A Delsarte–Yudin test of 4 mutually unbiased bases in dimension 16 as a ground state of −r on ℂP¹⁵

N = 64 pure states of a system with 16 levels act as classical particles. Unit vectors x and y have the distance r = √(1 − |⟨x,y⟩|²). The energy E sums −r over all 2016 pairs, and E₀ is its minimum. The candidate is 4 of the 17 mutually unbiased bases that are known to exist here.

Bounds are rounded outwards (lower ones down, upper ones up). Unlike other decimals, differences from a bound (also as percentages) use its printed value.

A vector is orthogonal to the 15 others of its basis, and has squared overlap 1/16 with the 48 in other bases.

With t = |⟨x,y⟩|², a pair has f(t) = −(1 − t)^(1/2). The zonal polynomials of ℂP¹⁵ are P₁ = (16t − 1)/15, P₂ = (153t² − 34t + 1)/120, P₃ = (1140t³ − 513t² + 54t − 1)/680, … Decimals are calculated from unrounded values, and then rounded.
t | partners n | f | P₁ | P₂ | P₃
0 | 15 | −1 | −1/15 | 1/120 | −1/680
1/16 | 48 | −0.96824584 | 0 | −9/2048 | 133/139264
So E/N = ½ Σ n f = −30.7379. The candidate's structure factors S_k = 1 + Σ n P_k are S₁ = 0, S₂ = 117/128, S₃ = 8911/8704, so it's a 1-design. Any configuration's S_k are sums of squares, and for h = Σ c_k P_k,
2E/N = 64c₀ − h(1) + Σ n (f − h) + Σ_(k≥1) c_k S_k.
A bound needs h ≤ f and c₁, c₂, … ≥ 0.

Interpolating f at its own 0, 1/16, 1/16 gives Newton coefficients −1, 0.50806662, 0.13329863, and h = −0.9677864 + 0.49627253 P₁ + 0.10454794 P₂. It proves E₀/N ≥ −30.78569, and misses the candidate by (c₂S₂)/2 ≈ 0.0478.

With S₁ = 0 the 63 partners have the mean t = 1/21, so Jensen's inequality suggests a tangent there. At t = 1/21, f = −0.97590007 and f′ = 0.51234754, so the tangent is h = −0.96827585 + 0.48032582 P₁. The slack f − h = (t − 1/21)² f⁽²⁾(ξ)/2 is nonnegative, like every derivative of f. Hence E₀/N ≥ (64c₀ − h(1))/2 ≈ (64 × (−0.96827585) − (−0.48795))/2, and
−30.74086 ≤ E₀/N ≤ −30.73790.

These bounds differ by 0.00296, which is 1.2% of the 0.254 saved over random positions. Of the slack, 75.6% comes from t = 0 and 24.4% from t = 1/16. The candidate is not a ground state: numerical descent reaches a verified E/N ≤ −30.74077, which is below the candidate's E/N by 0.00287, or 97% of the gap. So −30.74086 ≤ E₀/N ≤ −30.74077.